Is the CCSD density matrix that of any state? Singlet phosphinocarbene (H₂PCH) with its H1–C–P–H2 dihedral at 55°, (8e, 7o)

The model geometry, chosen for the singlet, is planar Cs, with these bond lengths in Å: C–P 1.63; C–H1 1.10; P–H2 1.43; P–H3 1.40. Angles: H2–P–C 136°, H3–P–C 118°, H1–C–P 116°. Dihedral: H2–P–C–H1 0°. From there the two halves turn rigidly about C–P, until the dihedral H1–C–P–H2 is 55°. H is the Coulomb Hamiltonian of 8 electrons in the 7 natural orbitals of a singlet CASSCF/def2-SVP solution, with 8 inner orbitals kept full. This finite model is defined by its integrals in double precision, and its lower bounds say nothing about the continuum.

Orbitals (main atomic weights):
1: σ(P–H2); H2 1s 43%, P 3s 27%
2: σ(C–P); C 2p 37%, P 3p 29%, C 2s 18%
3: mixed; C 2p 68%, P 3p 12%
4: π(C–P); P 3p 58%, C 2p 33%
5: π*(C–P); C 2p 56%, P 3p 38%
6: σ*(C–P, P–H2); C 2p 30%, P 3p 22%, H2 1s 16%, non-valence 15%
7: σ*(C–P); P 3p 28%, C 2p 19%, P 3s 12%, non-valence 21%

The determinant Φ with occupations |2222000⟩ lies at −380.0279 hartree. E is H's lowest singlet eigenvalue, in millihartree (mEh) from there, and −E will be called the correlation energy. Which positivity conditions do the CCSD moments break, and does that take the CCSD energy below E?

Energy bounds are rounded outwards (lower ones down, upper ones up), and the Hartree–Fock, MP2, CCSD and CCSD(T) energies towards E. The bounds' gaps, and the percentages that follow, come from the printed numbers.

⟨H⟩ is linear in the one- and two-electron density matrices (the moments), so its minimum under conditions that every state obeys is a lower bound, here certified in interval arithmetic. The minimizing moments are called the optimum. With annihilators a, occupations n = a†a and their total N, ⟨B†B⟩ ≥ 0 for any linear combination B of monomials aa (D), a†a† (Q) or a†a (G). For aaa (T1) or a†aa (T2), the three-electron terms cancel in ⟨B†B + BB†⟩ ≥ 0. The moments are spin-invariant, and obey the sum rules ⟨X(N − 8)⟩ = ⟨XS_z⟩ = 0 for X = 1 or a†a.

Full CI (490 singlet functions) gives a state Ψ with the leading weights |2222000⟩ 0.916, |2220200⟩ 0.035, |2211110⟩ 0.015, |2202020⟩ 0.0083, |2121101⟩ 0.0056, |2112011⟩ 0.0042. Ψ proves E ≤ −91.021 and is numerically exact, so a lower bound's gap to that is its own slack. MP2, CCSD (iterated from the CISD amplitudes) and CCSD(T) are floating-point values for the same H, on the restricted Hartree–Fock solution that Φ relaxes to. Its HOMO–LUMO gap is 0.45 hartree. In mEh from Φ, it lies at −4.631, MP2 at −73.297, CCSD at −88.813 and CCSD(T) at −90.319.

The CCSD moments are symmetrized matrix elements between its left (Λ) and right states. They obey the sum rules and give its energy, but since the two states differ, squares need not be positive. Like the optima, they are uncertified. In this selection, n with no arrow counts both spins, and S is an orbital's spin.
rounded mean of | Ψ | CCSD | DQG+T1+T2 | DQG
n₁ | 1.998 | 1.998 | 1.997 | 1.995
n₂ | 1.978 | 1.979 | 1.978 | 1.975
n₃ | 1.951 | 1.954 | 1.950 | 1.940
n₄ | 1.899 | 1.909 | 1.898 | 1.889
n₅ | 0.107 | 0.096 | 0.107 | 0.122
n₆ | 0.046 | 0.043 | 0.048 | 0.053
n₇ | 0.022 | 0.021 | 0.022 | 0.026
a†₅↑a†₅↓a₄↓a₄↑ | −0.186 | −0.177 | −0.186 | −0.196
a†₆↑a†₆↓a₃↓a₃↑ | −0.095 | −0.092 | −0.097 | −0.104
a†₇↑a†₇↓a₂↓a₂↑ | −0.058 | −0.057 | −0.058 | −0.074
S₄·S₅ | −0.012 | −0.012 | −0.012 | −0.009
S₃·S₆ | −0.012 | −0.012 | −0.012 | −0.012

An eigenvalue is the least value of a condition's mean square over B with coefficients of norm 1. For the CCSD moments:
condition | eigenvalue | its operator B
D | −0.00026 | 0.58 a₆↓a₆↑ − 0.51 a₆↓a₅↑ + 0.51 a₆↑a₅↓ − 0.28 a₅↓a₅↑ + 0.17 a₇↓a₇↑ + …
Q | −0.00030 | 0.74 a†₄↑a†₄↓ + 0.37 a†₃↑a†₄↓ − 0.37 a†₃↓a†₄↑ − 0.36 a†₃↑a†₃↓ − 0.12 a†₂↑a†₂↓ + …
G | −0.00027 | 0.36 a†₄↑a₆↑ − 0.36 a†₄↓a₆↓ + 0.35 a†₃↑a₅↑ − 0.35 a†₃↓a₅↓ − 0.35 a†₃↑a₆↑ + …
T1 | −0.00026 | 0.67 a₆↓a₅↑a₁↑ − 0.62 a₆↑a₅↓a₁↑ − 0.36 a₆↓a₆↑a₁↑ + …
T2 | −0.00070 | 0.42 n₅↑a₄↑ + 0.33 n₅↓a₄↑ + 0.26 a†₆↑a₅↑a₃↑ − 0.23 n₄↓a₄↑ − 0.22 a†₄↓a₅↓a₅↑ + …

CCSD violates D, for example on orbitals 2 [σ(C–P)], 3 [mixed], 6 [σ*(C–P, P–H2)] and 7 [σ*(C–P)]. Take B₁ = a₃↑a₂↑ and B₂ = a₇↑a₆↑.
rounded mean of | Ψ | CCSD
B₁†B₁ = n₂↑n₃↑ | 0.96574 | 0.96769
B₂†B₂ = n₆↑n₇↑ | 0.00119 | 0.00079
B₁†B₂ = a†₂↑a†₃↑a₇↑a₆↑ | −0.02824 | −0.02813
In the last column the cross term's size exceeds the Cauchy–Schwarz limit √(0.96769×0.00079) = 0.02765. For B = B₁ + 31B₂, ⟨B†B⟩ = 0.96769 + 961×0.00079 − 62×0.02813 = −0.01718, against 0.35845 in Ψ.

CCSD violates Q, for example on orbitals 2 [σ(C–P)], 4 [π(C–P)], 5 [π*(C–P)] and 7 [σ*(C–P)]. Take B₁ = a†₅↑a†₇↑ and B₂ = a†₂↑a†₄↑.
rounded mean of | Ψ | CCSD
B₁†B₁ = (1−n₅↑)(1−n₇↑) = 1 − n₅↑ − n₇↑ + n₅↑n₇↑ | 0.93756 | 0.94276
B₂†B₂ = (1−n₂↑)(1−n₄↑) = 1 − n₂↑ − n₄↑ + n₂↑n₄↑ | 0.00157 | 0.00077
B₁†B₂ = a₇↑a₅↑a†₂↑a†₄↑ = a†₂↑a†₄↑a₇↑a₅↑ | −0.02777 | −0.02778
In the last column the cross term's size exceeds the Cauchy–Schwarz limit √(0.94276×0.00077) = 0.02694. For B = B₁ + 30B₂, ⟨B†B⟩ = 0.94276 + 900×0.00077 − 60×0.02778 = −0.03104, against 0.68436 in Ψ.

CCSD violates T1, for example on orbitals 1 [σ(P–H2)], 3 [mixed], 4 [π(C–P)], 5 [π*(C–P)] and 6 [σ*(C–P, P–H2)]. Take B₁ = a₄↑a₃↑a₁↑ and B₂ = a₆↑a₅↑a₁↑ (braces are anticommutators).
rounded mean of | Ψ | CCSD
{B₁†, B₁} = n₁↑n₃↑n₄↑ + (1−n₁↑)(1−n₃↑)(1−n₄↑) = 1 − n₁↑ − n₃↑ − n₄↑ + n₁↑n₃↑ + n₁↑n₄↑ + n₃↑n₄↑ | 0.92718 | 0.93237
{B₂†, B₂} = n₁↑n₅↑n₆↑ + (1−n₁↑)(1−n₅↑)(1−n₆↑) | 0.00346 | 0.00154
{B₁†, B₂} = [n₁↑ + (1−n₁↑)]a†₃↑a†₄↑a₆↑a₅↑ = a†₃↑a†₄↑a₆↑a₅↑ | 0.03937 | 0.03837
In the last column the cross term's size exceeds the Cauchy–Schwarz limit √(0.93237×0.00154) = 0.03789. For B = B₁ − 23B₂, ⟨B†B + BB†⟩ = 0.93237 + 529×0.00154 − 46×0.03837 = −0.01799, against 0.94650 in Ψ.

The lower bounds L are:
conditions | L | gap over −E | seconds
DQ | −483.935 | 432% | 0.4
DQG | −98.898 | 8.7% | 0.7
DQG+T1 | −94.566 | 3.9% | 1.5
DQG+T1+T2 | −91.453 | 0.47% | 11
Each comes with an identity ⟨H⟩ − L = a sum of squares, which holds for any moments that obey the sum rules. Split by condition, the certificates found give, in mEh:
certificate | moments | D | Q | G | T1 | T2 | rounding | ⟨H⟩ − L
DQ | Ψ | 143.662 | 249.251 | – | – | – | 0.001 | 392.914
DQ | CCSD | 144.980 | 250.142 | – | – | – | 0.000 | 395.122
DQG | Ψ | 0.733 | 1.664 | 5.478 | – | – | 0.002 | 7.877
DQG | CCSD | 0.694 | 1.839 | 7.553 | – | – | −0.001 | 10.085
DQG+T1 | Ψ | 0.044 | 0.441 | 1.462 | 1.596 | – | 0.002 | 3.545
DQG+T1 | CCSD | 0.048 | 0.401 | 3.767 | 1.537 | – | 0.000 | 5.753
DQG+T1+T2 | Ψ | 0.000 | 0.004 | 0.082 | 0.003 | 0.342 | 0.001 | 0.432
DQG+T1+T2 | CCSD | 0.000 | 0.025 | 0.514 | 0.005 | 2.096 | 0.000 | 2.640

CCSD is at least 2.208 mEh above E (about 2.4% of −E), although no state has its moments. CCSD(T) is at least 0.702 mEh above E (about 0.77% of −E). MP2 is at least 17.724 mEh above E (about 19% of −E).